A moment bootstrap for the ionic Hubbard model on the square lattice of staggered dimers at n = 1

Spin-½ electrons move on an infinite two-dimensional lattice with sites A and B in each cell. Each cell's bonds, with the far end's cell offset in brackets, are of three types:
  α (dimers): A–B, with t = 1
  β (between dimers): B–A(1,0), B–A(0,1), with t = 0.3
  γ (between dimers): B–A(1,1), with t = 0.3
Each site has four bonds.

  H = −Σ_bonds t T_ij + Σ_sites [(U/2) q_i² + ε q_i],

with T_ij = Σ_σ (c†_iσ c_jσ + h.c.) and q_i = n_i − 1. Here U = 6; ε = −1 on A; ε = 1 on B. There is n = 1 electron per site, and e is the ground-state energy per site. Which families of operators raise the lower bound on e most?

Bounds on e are rounded outwards (lower ones down, upper ones up). Gaps and percentages come from the rounded bounds.

For any operators O_a, the matrix ⟨O_a† O_b⟩ is positive semidefinite. The expectation values (moments) of a ground state averaged over the symmetries of H, particle–hole included, obey this. So the least energy of all symmetric moments that do, and that have the given density, is a lower bound, which a sum of squares certifies. Sites are named by position, so B10 is site B of cell (1,0). The equations of motion
  [c↑(A11), H] = −0.3 [c↑(B00) + c↑(B01) + c↑(B10)] − [c↑(A11) + c↑(B11)] + 6(n↓(A11) − ½) c↑(A11),
  [c↑(B00), H] = −c↑(A00) + c↑(B00) + 6(n↓(B00) − ½) c↑(B00) − 0.3 [c↑(A01) + c↑(A10) + c↑(A11)]
suggest which O to try.

Positive density matrices on single bonds, kept throughout, give e ≥ −0.97073. At that optimum the amplitudes g = ⟨c†_i↑ c_j↑⟩ around site A have Σg² = 4 × 0.400² ≈ 0.640, above Pauli's limit ⟨n↑⟩(1 − ⟨n↑⟩) = 0.551 × 0.449 ≈ 0.247. Operators are taken from windows: those of radius 0 to 3, counted in bonds, around the site B00 hold 1, 5, 13 and 25 sites. Taking as O every c_i and c†_i in the largest window gives −0.68328. That optimum has Σg² = 0.226² + 2 × 0.208² + 0.211² ≈ 0.182. The site is empty, spin up, spin down or doubly occupied with probabilities 0.013, 0.470, 0.470 and 0.047, for which Cauchy–Schwarz allows 0.470(√0.013 + √0.047)² ≈ 0.051, so no state has these moments. Adding b_iσ = (2n_i,−σ − 1)c_iσ gives −0.39213. With windows of radius 0, 1, 2 and 3 this bound is −0.97073, −0.40780, −0.39349 and −0.39213.

Upper bounds come from trial states. Uncorrelated sites, filled at random so as to minimize just the on-site terms, have energy 0. A Hartree–Fock state (local spins up to 0.46, hardly any net spin) gives e ≤ −0.22870. Separate strips holding 5/6 of the bonds, in matrix-product states of bond dimension 120, give e ≤ −0.34914. A gap is the distance from a lower bound to −0.34914, relative to the energy 0.34914 gained over the uncorrelated sites.

Each round now tries every remaining family and keeps the best. One-site operators fill the window of radius 2, and the others that of radius 1, which has 4 bonds. Here a pair i, j is a bond; a triple i, j, k is any three connected sites; l is two bonds from i; S is the spin. Adjoints and all spin components are included. The 4-site ρ is the density matrix of the sites B00 A01 B01 A11. A ground state also has ⟨[H, O]⟩ = 0, which is tried for number-conserving O of low degree whose equation needs no new moments. Trials above a size limit were skipped. Each entry is the rise of the rounded lower bound, in percent of the distance 0.04299 from −0.39213 to the upper bound, and 0 stands for anything under 0.05.
family | new moments at first | round 1 | round 2 | round 3 | round 4 | round 5 | round 6
{n_i, n_i², S_i, c†_i c_j} | 132 | 0 | 0.6 | 0.1 | 0.2 | 0 | 0
{c_i c_i, c_i c_j} | 41 | 0 | 0 | 0 | 0 | 0 | 0
q_i c_j | 147 | 17.5 | 1.2 | 1.2 | 0.6 | 0.4 | 0.3
S_i c_j | 147 | 58.0 | kept | kept | kept | kept | kept
c†_i c_j c_j | 144 | 3.2 | 1.0 | 1.1 | 0.8 | 0.7 | kept
S_i S_j | 7 | 0 | 0 | 0 | 0 | 0 | 0
S_i b_j | 147 | 35.0 | 10.0 | kept | kept | kept | kept
c†_i c_j c_k | 945 | 10.9 | 3.4 | 4.0 | not tried | not tried | not tried
S_i c_l | 237 | 13.9 | 6.9 | 4.8 | kept | kept | kept
4-site ρ | 478 | 0.6 | 3.2 | 2.7 | 1.8 | kept | kept
⟨[H, O]⟩ = 0 | 0 | 0.1 | 3.3 | 1.0 | 1.0 | 0.6 | 0.5
Once S_i c_j is in, the gain from ⟨[H, O]⟩ = 0 grows from 0.1% to 3.3%. Once S_i c_j is in, the gain from 4-site ρ grows from 0.6% to 3.2%. Most of what S_i b_j offered in round 1 is also supplied by S_i c_j. Most of what q_i c_j offered in round 1 is also supplied by S_i c_j.

In the ladder each row adds to those above it. The last columns are some uncertified means at one optimum. Sums and limits use their unrounded values.
added | moments | largest matrix | seconds for this solve alone | lower bound | gap | q_i² on A | T_ij on α | T_ij on β | S_i·S_j on β | S_i·S_j on γ | Σg² | its Cauchy–Schwarz limit
bonds only | 26 | 4 | <0.1 | −0.97073 | 178% | 0.217 | 1.600 | 1.600 | −0.587 | −0.587 | 0.640 | 0.160
c_i | 59 | 25 | <0.1 | −0.68328 | 96% | 0.060 | 0.905 | 0.832 | −0.684 | −0.687 | 0.182 | 0.051
b_i | 137 | 50 | 0.1 | −0.39213 | 12% | 0.114 | 1.105 | 0.266 | −0.302 | −0.303 | 0.090 | 0.093
S_i c_j | 284 | 58 | 0.2 | −0.36719 | 5.2% | 0.118 | 1.146 | 0.186 | −0.090 | −0.077 | 0.089 | 0.096
S_i b_j | 414 | 66 | 0.2 | −0.36288 | 3.9% | 0.117 | 1.154 | 0.167 | −0.059 | −0.062 | 0.089 | 0.096
S_i c_l | 700 | 78 | 0.9 | −0.36082 | 3.3% | 0.117 | 1.159 | 0.156 | −0.045 | −0.049 | 0.089 | 0.096
4-site ρ | 1123 | 78 | 3 | −0.36006 | 3.1% | 0.117 | 1.160 | 0.150 | −0.041 | −0.051 | 0.088 | 0.095
c†_i c_j c_j | 1267 | 86 | 3 | −0.35974 | 3.0% | 0.117 | 1.160 | 0.148 | −0.040 | −0.051 | 0.088 | 0.095
⟨[H, O]⟩ = 0 | 1267 | 86 | 2 | −0.35951 | 3.0% | 0.116 | 1.160 | 0.144 | −0.040 | −0.050 | 0.088 | 0.095
A spin with four neighbours has Σ_j S_i·S_j ≥ −1.5. In the row 'b_i', site A holds a spin with probability 0.885, which allows −1.328, yet the sum is −1.545. The later rows respect this to 0.01 at that site.

From the bound −0.35951 after round 6, leaving out c_i costs 0.04558; b_i costs 0.02310; S_i c_j costs 0.00310; S_i b_j costs 0.00289; S_i c_l costs 0.00124; 4-site ρ costs 0.00060; c†_i c_j c_j costs 0.00028; ⟨[H, O]⟩ = 0 costs 0.00023.

The gap 0.01037 of the best bound splits among the terms of H by the difference of their uncertified means:
term | coefficient per site | mean in the bound | in the best trial state | part of the gap
q_i² on A | 1.5 | 0.11632 | 0.11260 | −0.00558
q_i on A | −0.5 | 0.06220 | 0.06080 | 0.00070
q_i² on B | 1.5 | 0.11632 | 0.11260 | −0.00558
q_i on B | 0.5 | −0.06220 | −0.06080 | 0.00070
T_ij on α bonds | −0.5 | 1.16017 | 1.17476 | −0.00730
T_ij on β bonds | −0.3 | 0.14405 | 0.07378 | 0.02108
T_ij on γ bonds | −0.15 | 0.15305 | 0.11081 | 0.00634
These approximate parts add up to 0.01036.

Result: −0.35951 ≤ e ≤ −0.34914, a gap of 3.0%. The best mean-field energy found, −0.22870, is too high by 0.12044 to 0.13081.